A spin-6 Bose gas with collision energies 0, 4, 5, 6, 6, 8, 9: bounds for all particle numbers

N bosons of spin f = 6 share one spatial mode, so each has 13 states. With n_F the number of pairs of total spin F = 0, 2, 4, 6, 8, 10, 12,
H = 4 n₂ + 5 n₄ + 6 n₆ + 6 n₈ + 8 n₁₀ + 9 n₁₂.
Bound the ground-state energy E_N for every N, and the energy per pair e = lim 2E_N/N².

Bounds are rounded outwards (lower ones down, upper ones up), and the certificate's constant and x_F terms down. Gaps and percentages come from the printed numbers.

The energy per pair is linear in the fractions x_F of pairs with each F, and any condensate bounds it from above. In one Zeeman state the x_F are squared Clebsch–Gordan coefficients, and the energies are about 9 for |6⟩, 8.522 for |5⟩, 7.733 for |4⟩, 7.479 for |3⟩, 7.153 for |2⟩, 6.885 for |1⟩ and 6.515 for |0⟩. The lowest has x = (1/13, 14/143, 252/2431, 400/3553, 350/2717, 15876/96577, 30492/96577). Among all superpositions of two Zeeman states, the following have the two lowest interior minima. The state √p |6⟩ + √(1 − p) |−6⟩ has at most 9 p² + 9 (1 − p)² + 7.6446 p(1 − p), which is at most 6.412 at p = 1/2. The state √p |4⟩ + √(1 − p) |−4⟩ has at most 7.7333 p² + 7.7333 (1 − p)² + 10.1863 p(1 − p), which is at most 6.414 at p = 1/2. Varying all 13 amplitudes gives e ≤ 6.412, with x ≈ (0.077, 0, 0.136, 0.002, 0.383, 0.198, 0.204).

For k = 1, …, 12, the rank-k multipole's square, N + 2 Σ R_k(F) n_F with the 6j symbol R_k(F) = 13{6 6 F; 6 6 k}, isn't negative. So G_k = Σ R_k(F) x_F ≥ −1/(N − 1), which tends to 0. Minimizing over the x_F under such conditions bounds e from below. Start from e ≥ 0 at x₀ = 1, and each time impose the violated one that gains most. Only the closest runners-up are named, and bounds come from the unrounded minima.
1. G₁ = (−42 x₀ − 39 x₂ − 32 x₄ − 21 x₆ − 6 x₈ + 13 x₁₀ + 36 x₁₂)/42 is −1 there. Imposing G₁ ≥ 0 gives e ≥ 4.846, at x₀ = 6/13 and x₁₂ = 7/13. In its place, G₃ (which was −1.0) would give 4.125, G₅ (which was −1.0) would give 3.464 and G₁₁ (which was −1.0) would give 3.366.
2. G₁₁ = (−208012 x₀ + 100947 x₄ + 42504 x₆ + 5566 x₈ + 208 x₁₀ + x₁₂)/208012 is −0.462 there. Imposing G₁₁ ≥ 0 gives e ≥ 6.154, at x₀ ≈ 0.165, x₄ ≈ 0.340 and x₁₂ ≈ 0.495. In its place, G₇ (which was −0.46) would give 6.121, G₅ (which was −0.41) would give 6.054 and G₉ (which was −0.46) would give 5.855.
3. G₇ = (−106590 x₀ + 36822 x₂ − 6935 x₄ − 8145 x₆ + 8145 x₈ + 29425 x₁₀ + 1089 x₁₂)/106590 is −0.182 there. Imposing G₇ ≥ 0 gives e ≥ 6.316, at x₀ ≈ 0.049, x₄ ≈ 0.064, x₈ ≈ 0.663 and x₁₂ ≈ 0.224. In its place, G₉ (which was −0.28) would give 6.265.
4. G₅ = (−5236 x₀ − 578 x₂ + 2320 x₄ − 903 x₆ − 930 x₈ + 1749 x₁₀ + 484 x₁₂)/5236 is −0.12 there. Imposing G₅ ≥ 0 gives e ≥ 6.377, at x₀ ≈ 0.077, x₂ ≈ 0.223, x₄ ≈ 0.155, x₈ ≈ 0.065 and x₁₂ ≈ 0.480. In its place, G₆ (which was −0.18) would give 6.377.
All 12 now hold. As Σ x_F = 1,
4 x₂ + 5 x₄ + 6 x₆ + 6 x₈ + 8 x₁₀ + 9 x₁₂ ≥ 6.3771 + 2.988 G₁ + 1.552 G₁₁ + 1.316 G₇ + 0.5218 G₅ + 0.9903 x₆ + 0.1589 x₁₀,
so for every N, 6.3771 N(N − 1) − 6.3778 N ≤ 2E_N ≤ 6.412 N(N − 1). This certificate is rounded.

Unrounded, the best condensate has, for k ≤ 8, G₁ ≈ 0, G₂ ≈ 0, G₃ ≈ 0, G₄ ≈ 0.20, G₅ ≈ 0, G₆ ≈ 0.0023, G₇ ≈ 0, G₈ ≈ 0.29. With its energy rounded up to 6.412, the excess of 0.0349 over 6.3771 comes from the certificate's terms (multiplier times value in the unrounded state), led by 0.1589·0.198 for x₁₀ (90%) and 0.9903·0.00225 for x₆ (6%). The other 4% is rounding.

Any q of the bosons have at least the q-particle ground energy, so that energy per pair also bounds e. It can be taken for the plain H, or after subtracting the best multiples of the G_k.
q | levels | e ≥, plain | e ≥, with G_k | gap | time
2 | 7 | 0.000 | 6.377 | 5.8% | 1 ms
3 | 25 | 4.333 | 6.381 | 5.2% | 0.2 s
4 | 86 | 4.333 | 6.385 | 4.5% | 0.8 s
6 | 676 | 5.195 | 6.391 | 3.5% | 2 s
Gaps are shares of 638/91 − 6.412, the gain over the mean pair energy. So 6.391 ≤ e ≤ 6.412, with the lower bound from the row q = 6, whose own certificate isn't printed. With the energy capped at that upper bound, the linear program proves that the optimal condensate has 0.069 ≤ x₀ and a spin per boson, √(42 G₁), of at most 0.70.

At finite N, the bounds on E_N are:
N | ≥ (same certificate) | ≥ (linear program at this N) | ≤ (diagonalization) | ≤ (condensate)
4 | 25.5 | 25.5 | 26.1 | 38.5
5 | 47.8 | 47.8 | 52.0 | 64.2
6 | 76.5 | 76.5 | 78.0 | 96.2
8 | 153.0 | 153.0 | 155.8 | 179.6
9 | 200.8 | 200.8 | 207.5 | 230.9